Twelve strictly correlated electrons in a harmonic dot

In the continuous plane, twelve electrons have the angle-averaged density ρ of oscillator orbitals of unit length, with four internal states. By radial nodes and angular momentum, the occupations are 4 in (0, 0) and 8 in (0, 1). Pairs at distance d repel with w = 1/d. V is the least mean repulsion of any plan, a joint distribution of the 12 positions with density ρ.

Bounds on V are rounded outwards (lower ones down, upper ones up), and percentages come from the printed numbers unless stated otherwise.

A first bound uses only ∫r²ρ = 4·1 + 8·2 = 20. As Σ_{i<j} d² = 12Σ|r_i|² − |Σr_i|², the mean d² of the 66 pairs is at most (2/11)·20 ≈ 3.636, and since w is falling and convex in d², V is at least 66 times w at that d²: V ≥ 34.6.

Upper bounds. The mean number N(r) within r is 1, 2, … at r = 0.479, 0.663, 0.804, 0.926, 1.04, 1.15, 1.27, 1.39, 1.52, 1.69, 1.93. Cut ρ into 2400 thin annuli of equal weight, deal them into 200 equally likely configurations, optimize each one's angles and rotate it at random. Placing electrons at N(r) = t, 1 + t, 2 + t, … for 0 < t < 1 gives V ≤ 44.879, the zigzag t, 2 − t, 2 + t, 4 − t, 4 + t, … gives 44.790, and annealing the deal gives 44.758 (10 s).

Lower bounds. Suppose w ≥ g = u(r) + u(r′) + Σ_{l≤L} K_l(r, r′) cos lθ at all radii and mutual angles θ, where each kernel K_l is positive semidefinite. Summed over all pairs and self-pairs, its term is a sum of squared multipole moments, which average at least those of ρ (zero for l > 0). So V ≥ 11∫ρu + ½∬ρρK₀ − ½Σ∫ρK_l(r, r). A semidefinite program finds g in 20 radial splines, and interval arithmetic checks it everywhere, lowering it slightly where needed. Gaps to the best plan are relative to its repulsion:
L | unknowns | V ≥ | gap | time | g at r = r′ = 1.2
0 | 210 | 30.902 | 31% | 6 s | 0.417
1 | 420 | 39.584 | 12% | 10 s | 0.586 + 0.246 cos θ
2 | 630 | 42.782 | 4.4% | 9 s | 0.686 + 0.390 cos θ + 0.121 cos 2θ
3 | 840 | 44.069 | 1.5% | 11 s | 0.751 + 0.490 cos θ + 0.198 cos 2θ + 0.066 cos 3θ
4 | 1050 | 44.546 | 0.47% | 14 s | 0.796 + 0.561 cos θ + 0.255 cos 2θ + 0.108 cos 3θ + 0.035 cos 4θ
6 | 1470 | 44.714 | 0.098% | 18 s | 0.835 + 0.623 cos θ + 0.306 cos 2θ + 0.149 cos 3θ + 0.066 cos 4θ + 0.023 cos 5θ + 0.005 cos 6θ
8 | 1890 | no gain | 0.098% | 27 s | 0.835 + 0.623 cos θ + 0.307 cos 2θ + 0.149 cos 3θ + 0.066 cos 4θ + 0.023 cos 5θ + 0.005 cos 6θ
Terms of g under 0.0005 in size are left out.

So 44.714 ≤ V ≤ 44.758. What follows is uncertified. In the best plan, multipole fluctuations account for 7% of the unrounded gap (l = 0), 5% (l = 1), 13% (l = 2), 5% (l = 3) and 9% (l = 4). The rest is any other l, w − g on the plan's pairs, and discretization.

The bound's derivative approximates the Kantorovich potential v = δV/δρ; a trap −v would balance the repulsion. The last three columns are averages over the best plan, for an electron at r and for the count within r:
r | N(r) | ρ | v − v(2.4) | r² × outward force | distance to nearest neighbour | count's variance
0.22 | 0.20 | 1.3 | 5.97 | 0.03 | 0.86 | 0.16
0.38 | 0.61 | 1.4 | 5.83 | 0.18 | 0.85 | 0.24
0.63 | 1.80 | 1.5 | 5.43 | 0.88 | 0.84 | 0.56
0.8 | 2.97 | 1.5 | 5.01 | 1.79 | 0.87 | 0.45
0.95 | 4.21 | 1.4 | 4.54 | 3.06 | 0.87 | 0.24
1.1 | 5.54 | 1.3 | 4.00 | 4.64 | 0.85 | 1.27
1.2 | 6.43 | 1.2 | 3.62 | 5.61 | 0.88 | 0.42
1.4 | 8.10 | 0.88 | 2.84 | 7.46 | 0.94 | 0.68
1.5 | 8.84 | 0.74 | 2.47 | 8.16 | 0.96 | 1.04
1.7 | 10.05 | 0.48 | 1.77 | 9.28 | 1.0 | 0.20
2.1 | 11.43 | 0.15 | 0.647 | 10.61 | 1.3 | 0.28
2.4 | 11.82 | 0.050 | 0 | 10.97 | 1.5 | 0.15

How closely the rounded series for g follow w at r = r′ = 1.2 (rounded and not yet lowered, they can slightly exceed it):
θ | w | L = 1 | L = 2 | L = 4 | L = 8
15° | 3.192 | 0.824 | 1.168 | 1.653 | 1.847
30° | 1.610 | 0.799 | 1.084 | 1.392 | 1.470
45° | 1.089 | 0.760 | 0.962 | 1.081 | 1.088
60° | 0.833 | 0.709 | 0.821 | 0.824 | 0.828
75° | 0.684 | 0.650 | 0.682 | 0.661 | 0.680
90° | 0.589 | 0.586 | 0.565 | 0.576 | 0.589
105° | 0.525 | 0.522 | 0.480 | 0.524 | 0.524
120° | 0.481 | 0.463 | 0.431 | 0.479 | 0.480
150° | 0.431 | 0.373 | 0.409 | 0.420 | 0.431
180° | 0.417 | 0.340 | 0.417 | 0.417 | 0.418

Each program's dual is a relaxed pair distribution. In any plan 12 + 2⟨Σ_{i<j} cos lθ⟩ is a mean square, but these distributions need to keep it nonnegative only for l ≤ L:
l | L = 1 | L = 2 | L = 4 | L = 8 | plan
1 | 0.4 | 0.1 | 0.2 | 0.3 | 0.3
2 | −115 | 1.8 | 0.3 | 0.4 | 0.2
3 | 44 | −105 | 3 | 0.5 | 0.6
4 | 125 | 54 | 6 | 9 | 8
5 | −37 | 23 | −61 | 2.8 | 2.8
6 | −82 | 100 | 76 | 1.3 | 1.4

Some of the plan's configurations, as radii and angles from the outermost, with their repulsion before rounding:
2.2 at 0°, 1.8 at 103°, 1.7 at 287°, 1.5 at 167°, 1.5 at 227°, 1.0 at 69°, 1.0 at 20°, 0.96 at 326°, 0.85 at 128°, 0.79 at 265°, 0.74 at 195°, 0.16 at 29°: repulsion 44.3
2.2 at 0°, 2.0 at 117°, 1.6 at 182°, 1.5 at 295°, 1.4 at 239°, 1.1 at 33°, 1.1 at 82°, 0.94 at 340°, 0.91 at 138°, 0.70 at 201°, 0.66 at 277°, 0.27 at 58°: repulsion 44.4
2.0 at 0°, 1.8 at 163°, 1.5 at 262°, 1.5 at 83°, 1.3 at 217°, 1.3 at 307°, 1.1 at 40°, 1.0 at 124°, 0.81 at 349°, 0.77 at 177°, 0.54 at 263°, 0.35 at 78°: repulsion 45.3
1.9 at 0°, 1.9 at 171°, 1.5 at 265°, 1.4 at 86°, 1.2 at 221°, 1.2 at 310°, 1.1 at 42°, 1.1 at 129°, 0.77 at 353°, 0.76 at 178°, 0.51 at 266°, 0.41 at 85°: repulsion 45.4
2.7 at 0°, 1.7 at 180°, 1.4 at 269°, 1.4 at 91°, 1.3 at 315°, 1.3 at 44°, 1.1 at 135°, 1.1 at 225°, 0.91 at 0°, 0.64 at 180°, 0.46 at 283°, 0.46 at 76°: repulsion 44.6